Ising model on the hexagonal diamond lattice, with J₁, J₁′, J₂ and h

The infinite hexagonal diamond lattice has sites (1,0,−1), (0,0,0), (0,0,3), (1,0,4), repeated with periods (1,1,0), (−1,2,0) and (0,0,8), with metric R² = 8x² + 8xy + 8y² + z². Each site has a spin σ = ±1, and H = Σ J σᵢσⱼ − Σ h σᵢ, counting each pair once, with couplings labelled by symmetry class.

class | R² | example | pairs per site
1 | 9 | (1,0,−1) to (0,0,0), Δz = ±1 | 3/2
1′ | 9 | (0,0,0) to (0,0,3), Δz = ±3 | 1/2
2 | 24 | (0,0,0) to (1,1,0), Δz = 0 | 3

Bound the ground-state energy per site, E₀, for (J₁, J₁′, J₂, h) = (4, −2, 1, 15), (3, 1, 1, 6), (8, −3, 2, 15) and (5, −4, 1, 4).

With spatial averages M = ⟨σ⟩ and C = ⟨σᵢσⱼ⟩, the energy per site is E = (3/2)J₁C₁ + (1/2)J₁′C₁′ + 3J₂C₂ − hM. An inequality that holds in every state of a small cluster can be averaged over all the cluster's symmetry images. That makes it a linear constraint on these moments in any configuration, periodic or not. Below, a, b, c, … are the values on a cluster's sites, in order, and brackets give the classes of their pairs. Each step adds a constraint that the last optimum violates, and minimizes E again. The steps were picked from a wider search, with the final certificate known.

For (4, −2, 1, 15), E = −15M + 6C₁ − C₁′ + 3C₂. Term by term, E ≥ −25 at the moments (M, C₁, C₁′, C₂) = (1, −1, 1, −1).
On the pair a (1,0,−1), b (0,0,0) [in class 1], L₁ = ⟨(1−a)(1−b)⟩ = 1 − 2M + C₁ ≥ 0. It was −2 at the last optimum; now linear programming gives E ≥ −13 at (1, 1, 1, −1).
On (0,0,0), (1,1,0) [in class 2], L₂ = ⟨(1−a)(1−b)⟩ = 1 − 2M + C₂ ≥ 0. It was −2; now E ≥ −10 at (0, −1, 1, −1).
On the triangle a (1,0,−1), b (0,0,0), c (1,1,0) [ab, ac in class 1; bc in 2], ⟨(a+b+c)²⟩ = 3 + 4C₁ + 2C₂ ≥ 1, as the sum is odd, so L₃ = 1 + 2C₁ + C₂ ≥ 0. It was −2; now E ≥ −9 at (1/3, −1/3, 1, −1/3).
On the tetrahedron a (1,0,−1), b (2,−1,0), c (0,0,0), d (1,1,0) [ab, ac, ad in 1; bc, bd, cd in 2], ⟨(a+b+c+d−1)²⟩ = 5 − 8M + 6C₁ + 6C₂ ≥ 1, so L₄ = 2 − 4M + 3C₁ + 3C₂ ≥ 0. It was −4/3; now E ≥ −17/2 at (1/2, 0, 1, 0).
The certificate is E + 17/2 = (39/8)L₁ + (15/8)L₂ + (3/8)L₄ + (1 − C₁′), in which no term is negative. From above, a search of periodic cells suggests σ = −1 only at (0,2,−1), (0,0,0), (0,0,3), (0,2,4), with periods (0,0,8), (2,2,0), (−2,4,0) (16-site cell). Per cell 12 of 24, 0 of 8 and 24 of 48 pairs are antiparallel, which matches the optimum, so E₀ = −17/2.
Relative to the ordering energy (a uniformly random configuration’s energy minus this one’s), 17/2, the gap went 194%, 53%, 18%, 5.9%, 0, and dropping one constraint reopens it to 76% (L₁), 29% (L₂) or 5.9% (L₄). For general couplings the multipliers are (3J₁ − 18J₂ + 3h)/8 on L₁, (6J₂ + 3h − 9J₁)/8 on L₂, (3J₁ + 6J₂ − h)/8 on L₄ and −J₁′/2 on (1 − C₁′). Varying h alone, the proof holds for 10 ≤ h ≤ 18. Below 10 the structure is beaten by σ = −1 only where x − y ≡ 0, 4 mod 9 (12-site cell), with moments (1/3, −1/3, 1, 1/9). Above 18 it is beaten by σ = +1 everywhere, with moments (1, 1, 1, 1).

For (3, 1, 1, 6), E = −6M + (9/2)C₁ + (1/2)C₁′ + 3C₂. With L₁ to L₄, E ≥ −19/5 at (1/5, −3/5, −1, 1/5).
On (0,0,0), (0,0,3) [in class 1′], L₅ = ⟨(1−a)(1−b)⟩ = 1 − 2M + C₁′ ≥ 0. It was −2/5; now E ≥ −18/5 at (1/5, −3/5, −3/5, 1/5).
On a (1,0,−1), b (2,−1,0), c (0,0,0), d (1,1,0), e (2,−1,3), f (0,0,3), g (1,1,3), k (1,0,4), add these lines, whose means follow the arrows:
  −(b + c + d + e + f + g) − 2(a + k) → −10M
  2(ab + ac + ad + ek + fk + gk) → 12C₁
  be + cf + dg → 3C₁′
  bc + bd + cd + ef + eg + fg → 6C₂
Over 2⁸ states the least sum is −9, so L₆ = 9 − 10M + 12C₁ + 3C₁′ + 6C₂ ≥ 0. It was −4/5; now E ≥ −7/2 at (1/4, −1/2, −1/2, 1/6).
The certificate is E + 7/2 = (3/4)L₁ + (3/4)L₄ + (1/8)L₅ + (1/8)L₆. Take σ = −1 only at (0,2,−1), (0,5,−1), (1,6,−1), (0,0,0), (3,0,0), (4,1,0), (0,3,3), (1,4,3), (1,7,3), (1,0,4), (2,1,4), (5,1,4), with periods (1,1,8), (−1,−1,8), (6,−6,0) (32-site cell). Per cell 36 of 48, 12 of 16 and 40 of 96 pairs are antiparallel, which matches the optimum, so E₀ = −7/2.
Relative to the ordering energy, 7/2, the gap went 8.6%, 2.9%, 0, and dropping one constraint reopens it to 24% (L₁), 27% (L₄), 2.9% (L₅) or 2.9% (L₆). The simpler choice of σ = −1 only where 2x − 2y + 9z ≡ 0, 14, 15, 17 mod 18 (12-site cell) has moments (1/3, −1/3, −1/3, 1/9), so the certificate's nonzero term is L₆ = 4/3, and it lies (1/8)·(4/3) = 1/6 above the lower bound.

For (8, −3, 2, 15), E = −15M + 12C₁ − (3/2)C₁′ + 6C₂. With L₁ to L₆, E ≥ −21/2 at (1/5, −3/5, 1, 1/5).
On a (1,0,−1), b (2,1,−1), c (0,2,−1), d (2,−1,0), e (0,0,0), f (3,0,0), g (1,1,0), k (−1,2,0), l (2,2,0), m (0,3,0), add:
  −(d + e + f + k + l + m) − 3(a + b + c) − 5g → −20M
  3(ag + bg + cg) + 2(ad + ae + bf + bl + ck + cm) → 21C₁
  ab + ac + bc + de + dg + eg + fg + fl + gk + gl + gm + km − (df + ek + lm) → 9C₂
Over 2¹⁰ states the least sum is −14, so L₇ = 14 − 20M + 21C₁ + 9C₂ ≥ 0. It was −4/5; now E ≥ −41/4 at (1/4, −1/2, 1, 1/6).
The certificate is E + 41/4 = (9/4)L₁ + (17/16)L₄ + (5/16)L₇ + (3/2)(1 − C₁′). Take σ = −1 only where 2x − 5y ≡ 0, 3, 11, 14, 15, 23 mod 24 (32-site cell). Per cell 36 of 48, 0 of 16 and 40 of 96 pairs are antiparallel, which matches the optimum, so E₀ = −41/4.
Relative to the ordering energy, 41/4, the gap went 2.4%, 0, and dropping one constraint reopens it to 19% (L₁), 8.3% (L₄) or 2.4% (L₇). As M = 1/4 − (3/4)L₁ − (3/16)L₄ + (1/16)L₇, any configuration within ε of E₀ has 1/4 − (1/3)ε ≤ M ≤ 1/4 + (1/5)ε.

For (5, −4, 1, 4), E = −4M + (15/2)C₁ − 2C₁′ + 3C₂. With L₁ to L₇, E ≥ −93/14 at (1/7, −5/7, 1, 3/7).
The certificate is E + 93/14 = (9/7)L₁ + (33/14)L₃ + (1/14)L₇ + 2(1 − C₁′). Take σ = −1 only where x − y ≡ 1 mod 3 (4-site cell). Per cell 6 of 6, 0 of 2 and 0 of 12 pairs are antiparallel, and the moments are (0, −1, 1, 1), so −93/14 ≤ E₀ ≤ −13/2. The gap, (1/14)·2 = 1/7, comes from L₇ = 2. The search did not close it.
Relative to the ordering energy, 13/2, the gap is 2.2%, and dropping one constraint widens it to 6.2% (L₁), 31% (L₃) or 3.1% (L₇).

The searches whose results were kept took 1 s.